Barta bounds for the even (0,0) level of charges 3 and 2 in a plane at R = 0.2

An electron in ℝ² has H = −½Δ − 3/r_A − 2/r_B in atomic units, with A and B fixed 0.2 apart. With ξ = (r_A+r_B)/0.2 and η = (r_B−r_A)/0.2, the even (0,0) state is f(ξ)g(η), where f has no node and g has no node. We enclose its energy E without any integral.

Bounds are rounded outwards (lower ones down, upper ones up). Gaps come from the printed bounds.

The atomic ψ = exp(−6r_A) has Hψ/ψ = −18 − 2/r_B, which has no floor. With both cusps, exp(−6r_A − 4r_B) has Hψ/ψ = −26 − 24cos θ, where AB subtends θ at the electron, so −50 ≤ E ≤ −2.

For E = −50p², 2r_Ar_B(H−E) acts on fg as the sum of
X = −(ξ²−1)∂² − ξ∂ + p²(ξ²−1) − ξ and Y = −(1−η²)∂² + η∂ + p²(1−η²) − 0.2η.
X's lowest eigenvalue α and Y's lowest β grow with p and cancel at this level, so α + β ≥ 0 at some p proves E ≥ −50p². By Barta's inequality they lie within the ranges of Xf/f and Yg/g for positive trial functions.

From below, take p = 0.795, t = (ξ−1)/(ξ+1) in [0,1), and f = (ξ+1)^(0.13) e^(−0.795ξ)h(t). Then Xf/f has the term (1.59×0.63 − 1)ξ ≥ 0.0017, and the rest is −0.2717 + 0.0481t − [t(1−t)²h″ + (0.5 − 4.92t + 1.24t²)h′]/h. Put h = exp(∫v dt) with v = −0.01. That makes the rest
−0.2667 − 0.0012t + 0.0126t² − 0.0001t³,
whose turning and end values are −0.2667 at t = 0, −0.2667 at 0.05 and −0.2554 at 1. Adding the ξ term's 0.0017, α ≥ −0.266.
Put g = exp(∫v dη) with v = 0.24 + 0.29η − 0.05η². Then Yg/g = 0.6320 − 0.2η − 0.6320η² − (1−η²)(0.3476 + 0.0392η + 0.0601η² − 0.029η³ + 0.0025η⁴) + η(0.24 + 0.29η − 0.05η²)
= 0.2844 + 0.0008η − 0.0545η² + 0.0182η³ + 0.0576η⁴ − 0.029η⁵ + 0.0025η⁶,
whose turning and end values are 0.3000 at η = −1, 0.2697 at −0.66, 0.2844 at 0.01, 0.2737 at 0.72 and 0.2800 at 1. So β ≥ 0.269, α + β ≥ 0.003, and E ≥ −50(0.795)² ≥ −31.61. Here and below, coefficients are shown rounded, but each step and value uses the exact ones.

From above, take p = 0.784, and f = (ξ+1)^(0.137) e^(−0.784ξ)h(t). Then Xf/f has the term (1.568×0.637 − 1)ξ ≤ −0.001184, and the rest is −0.2833 + 0.0497t − [t(1−t)²h″ + (0.5 − 4.862t + 1.226t²)h′]/h. Put h = exp(∫v dt) with v = −0.014. That makes the rest
−0.2763 − 0.0185t + 0.0176t² − 0.0002t³,
whose turning and end values are −0.2763 at t = 0, −0.2812 at 0.53 and −0.2775 at 1. Adding the ξ term's −0.001184, α ≤ −0.277.
Put g = exp(∫v dη) with v = 0.252 + 0.276η − 0.052η². Then Yg/g = 0.6147 − 0.2η − 0.6147η² − (1−η²)(0.3395 + 0.0351η + 0.0500η² − 0.0287η³ + 0.0027η⁴) + η(0.252 + 0.276η − 0.052η²)
= 0.2752 + 0.0169η − 0.0491η² + 0.0118η³ + 0.0473η⁴ − 0.0287η⁵ + 0.0027η⁶,
whose turning and end values are 0.2760 at η = −1, 0.2517 at −0.70, 0.2767 at 0.20, 0.2738 at 0.73 and 0.2760 at 1. So β ≤ 0.277, α + β ≤ 0, and E ≤ −50(0.784)² ≤ −30.73.

At p = 0.795, α's floor −0.266 becomes −0.270 without the coefficient −0.01. At p = 0.795, β's floor 0.269 becomes 0.04 without the coefficient 0.24, −0.01 without the coefficient 0.29 and 0.236 without the coefficient −0.05. Without (ξ+1)^(0.13), Xf/f would fall like −0.205ξ and give no bound.

Tuning p and the polynomials in the two exponents, of the listed degrees in t and η, gives these bounds on E. It starts from a fit to the finite-difference results below. The slack is how far the floors lie under α and β at the true p.
degrees | lower | upper | gap/(−E) | slack under α, β | time
0, 0 | −73.0 | −20.5 | 169% | 0.005, 0.5 | 7 ms
0, 1 | −50.1 | −24.8 | 81% | 0.005, 0.3 | 50 ms
1, 2 | −32.4 | −29.7 | 8.7% | 0.0002, 0.03 | 90 ms
1, 3 | −31.30 | −30.79 | 1.6% | 0.0002, 0.006 | 80 ms
2, 4 | −31.12 | −30.97 | 0.48% | 1×10⁻⁵, 0.002 | 90 ms
3, 6 | −31.0511 | −31.0453 | 0.019% | <10⁻⁶, 7×10⁻⁵ | 90 ms
4, 8 | −31.04837 | −31.04818 | 0.00061% | <10⁻⁶, 2×10⁻⁶ | 0.1 s

Finite differences, uncertified, give E ≈ −31.0483 and α = −β ≈ −0.2739. At degree 3, the best Yg/g touches its floor at −0.69 (weight 0.41) and 0.80 (weight 0.59), the weights being the Lagrange multipliers of the search for the highest floor. As a distribution these have ⟨η⟩ = 0.19 and ⟨η²⟩ = 0.57, against the true 0.24 and 0.55.